Temple's bound with a proved gap for the dication of 1,2,4,5-tetramethylenebenzene in the Hubbard model

The neutral parent is C₁₀H₁₀, with the SMILES [CH2]C1=CC(=C)C(=C)C=C1[CH2]. Its 10 carbons, numbered in that order, have one π orbital each, and the 10 bonds are 1–2–3–4–5, 6–7, 8–9–10, 2–9, 4–6 and 6–8. The Hamiltonian is H = −t Σ hᵢⱼ + U Σ nᵢ↑nᵢ↓, where hᵢⱼ = Σσ (c†ᵢσ cⱼσ + h.c.) hops along a bond. Here t = 1 and U = 1, so energies are in units of t.

With eight π electrons and total spin 0, this finite lattice model has 13,860 multiplets, with energies E₀ ≤ E₁ ≤ …. We bound E₀ from both sides, using only products of the Hamiltonian with vectors.

Bounds are rounded outwards: lower ones (including Temple's ρ) down, and upper ones (the mean energies) up. Differences and percentages come from the printed numbers.

Temple's inequality says that a state with mean energy m and variance σ² gives E₀ ≥ m − σ²/(ρ − m), provided that m < ρ ≤ E₁. It follows from ⟨(H − E₀)(H − ρ)⟩ ≥ 0. A Ritz value for E₁ is an upper bound, so it can't serve as ρ. But the repulsion is positive, so no level Eⱼ falls as U grows, and at U = 0 all are known. The Hückel levels are ±2.3028, ±1.6180, ±1.3028, ±0.6180 and 0 (twice). Listing their occupations from the lowest up, the free singlets begin:

level | occupations | energy
E₀ | 2222 | −11.6832
E₁–E₂ | 22211, 222101 | −11.0652
E₃–E₆ | 2221001, 222011, 22202, … | −10.4472
E₇–E₈ | 22121, 221201 | −10.3804
E₉–E₁₀ | 21221, 212201 | −10.0652
E₁₁–E₁₂ | 2220101, 2220011 | −9.8292
E₁₃–E₁₈ | 22210001, 2212001, 221111, … | −9.7624
E₁₉–E₂₄ | 222100001, 2122001, 212111, … | −9.4472

The free E₁ gives ρ = −11.066, but at U = 1 the best trial state has m = −10.2018166, which is above it. So start from E₁₉ ≥ −9.448 and raise U in steps, with the start and the steps planned from the numerical low spectrum up to the final U. Eⱼ ≥ x means that at most j levels lie below x, so finding i of them in a window under x leaves at most j − i below the window, there and at all larger U. Residuals verify each value to 10⁻⁴ (0.2 s in all, without the planning).

U | known | eigenvalues found below that | conclusion
0.15 | E₁₉ ≥ −9.448 | −9.4627, −9.4963, −9.4973, −9.5091, −9.5318, −9.5461, −9.5739, −9.5820 | E₁₁ ≥ −9.583
0.3 | E₁₁ ≥ −9.583 | −9.6082, −9.6088 | E₉ ≥ −9.609
0.4 | E₉ ≥ −9.609 | −9.6445, −9.7074, −9.7170, −9.7657, −9.8574, −9.8868 | E₃ ≥ −9.887
0.7 | E₃ ≥ −9.887 | −9.9447, −9.9467 | E₁ ≥ −9.947

So ρ = −9.947 is valid at U = 1, whereas such a chain from E₉ or E₁₁ is estimated to end near −10.25 or −10.17. The trial states are Lanczos vectors grown from the free ground singlet, which has Σ⟨nᵢ↑nᵢ↓⟩ = 6×0.1111 + 4×0.2500 = 1.6666, and so m ≈ −11.6832 + 1×1.6666. The tridiagonal matrix begins with −10.02, −4.80, −3.82, −0.81, −0.42 on its diagonal and 0.89, 2.26, 3.48, 4.26 beside it. Lehmann's bound is Temple's for the vector of the same Krylov space that makes it highest. Widths are shares of the 0.185 that m gains in all.

Lanczos steps | m ≥ E₀ | σ² | ρ − m | Temple | width | Lehmann | width
0 | −10.0165 | 0.795 | 0.0695 | −21.5 | 6207% | −21.5 | 6207%
1 | −10.164 | 0.137 | 0.217 | −10.80 | 344% | −10.71 | 295%
2 | −10.189 | 0.0550 | 0.242 | −10.42 | 125% | −10.35 | 87%
3 | −10.1973 | 0.0192 | 0.2503 | −10.275 | 42% | −10.248 | 27%
4 | −10.1999 | 0.00878 | 0.2529 | −10.235 | 19% | −10.220 | 11%
6 | −10.20148 | 0.00184 | 0.25448 | −10.2088 | 4.0% | −10.2053 | 2.1%
8 | −10.20176 | 0.000298 | 0.25476 | −10.2030 | 0.67% | −10.20244 | 0.37%
10 | −10.201812 | 0.000032 | 0.254812 | −10.20194 | 0.069% | −10.201897 | 0.046%
12 | −10.2018166 | 0.0000028 | 0.2548166 | −10.201828 | 0.0062% | −10.201824 | 0.0040%

Taking E₀ ≈ −10.2018166, after two steps the upper bound is off by 0.013 and Temple's by 0.22. The inequality allows the admixed states to sit at ρ, 0.255 above E₀, while their typical excitation energy σ²/(m − E₀) is 0.0550/0.013 ≈ 4.2. The numerical E₁ ≈ −9.527 in place of ρ would narrow Temple's last bracket by a factor of 2.65. Temple's last bound is −10.201828, and Lehmann's best gives −10.201824 ≤ E₀ ≤ −10.2018166. This singlet is nondegenerate, with the next at least 0.2548166 higher.